Ring puckering of 1,1-dichlorocyclobutane

Let x measure the puckering of the four-membered ring in 1,1-dichlorocyclobutane (SMILES ClC1(Cl)CCC1), as mass-weighted distance from planarity along a relaxed path, in units of 2.5 √u Å. In cm⁻¹, on the whole line,

H = −2.7 d²/dx² + V, V = −1352.9x² + 307.5x⁴ + 173x⁶.

V was fitted to MP2/def2-TZVP energies for |x| ≤ 1.4 (rms error 5 cm⁻¹); the rounded numbers define H. Bound the lowest even and odd levels, E₀ and E₁, and their difference δ. All claims are about this model, not about experiment.

Bounds, including derived ones and any figure marked "at most", are rounded outwards (lower ones down, upper ones up). Ratios and the percentage come from the printed numbers.

V has minima of −886.5 at x = ±1.062, with harmonic quantum 208.5. A tangent to V as a function of x² is an oscillator that lies under it:

V ≈ −887.1 + 0.526597x² + (697.66 + 173x²)(x² − 1.12763)².

Dropping the last term gives E₀ ≥ −886, from −887.1 + √(2.7·0.526597). That falls short of the best upper bound below by 99.5% of the zero-point energy, 102.4. The tangent at x² = 1.13 gives E₁ ≥ −882, from −891.9 + 3√(2.7·4.7611).

Bazley and Fox keep part of what was dropped: R² ≥ RPR for any projector P. For that take

V = −3483.289 + 1689.19x² + (964.9 + 173x²)(x² − 1.9)².

Its oscillator has states |n⟩ at −3483.289 + 67.5338(2n + 1), and R = x² − 1.9 has ⟨n|R|n⟩ = 0.01999(2n + 1) − 1.9 and ⟨n + 2|R|n⟩ = 0.01999√((n + 1)(n + 2)). The rest of V is 964.9R² + 173(xR)². With P on the first N states of a given parity (in the last square, on x times those), only finitely many levels move. For N = 1, R|0⟩ = −1.88|0⟩ + 0.02827|2⟩ and xR|1⟩ = −0.2602|0⟩ − 0.3559|2⟩ + 0.01385|4⟩, so the even block is

[6.3, −35.3, −0.6; −35.3, −3122.9, −0.9; −0.6, −0.9, −2875.5],

with lowest eigenvalue at least −3124; the first unmoved even level is −2605. The smaller of the two bounds E₀, and is still below the tangent bound. Upper ends in the table are Ritz values in the same N + 2 states.

The width, and δ, are taken from the bounds on E₀ and E₁ before rounding.

N | E₀ | width of E₀ | δ | time
1 | [−3124, −169] | 3000 | ≤ 2900 | 10 ms
7 | [−1464, −735] | 730 | ≤ 720 | 20 ms
14 | [−784.0838, −784.0797] | 0.0040 | ≤ 0.0040 | 20 ms
21 | [−784.0800147, −784.0800145] | 7.2×10⁻⁸ | ≤ 8.5×10⁻⁸ | 40 ms
28 | [−784.0800146, −784.0800145] | 2.4×10⁻¹² | [1.34482×10⁻⁸, 1.34521×10⁻⁸] | 50 ms
35 | [−784.0800146, −784.0800145] | 3.0×10⁻¹⁶ | [1.34497×10⁻⁸, 1.34498×10⁻⁸] | 60 ms

The two brackets separate at N = 28. At N = 14 the lower bound on E₀ is off by at most 0.0038 and the upper one by at most 0.00032. The last row also gives E₂ in [−588.26872, −588.26871] and E₃ in [−588.26871, −588.26870]. Since E₀ < V(0) = 0, the ground state of 1,1-dichlorocyclobutane dips at planarity; the higher eigenvalues of the last row's matrices show that exactly 10 levels lie below the barrier. The splitting is 403.21 to 403.22 Hz. The semiclassical estimate 208.5·exp(−22.300)/√(eπ) = 1.47×10⁻⁸, with the barrier integral at the harmonic level, is 1.09 times δ.

With the same V and other masses, and R chosen afresh for each:

change | kinetic coefficient | N | E₀ | δ | lower end/1.34497×10⁻⁸
D for H throughout | 1.91 | 40 | [−800.113, −800.112] | [8.5753×10⁻¹¹, 8.5754×10⁻¹¹] | 0.00638
T for H throughout | 1.5 | 40 | [−809.816, −809.815] | [1.4533×10⁻¹², 1.4534×10⁻¹²] | 0.000108

Gaps and ratios use the printed bounds unless stated. Intermediate decimals and uncertified values are each rounded from full precision. The final bounds are the row N = 35, and the worked block is the row N = 1.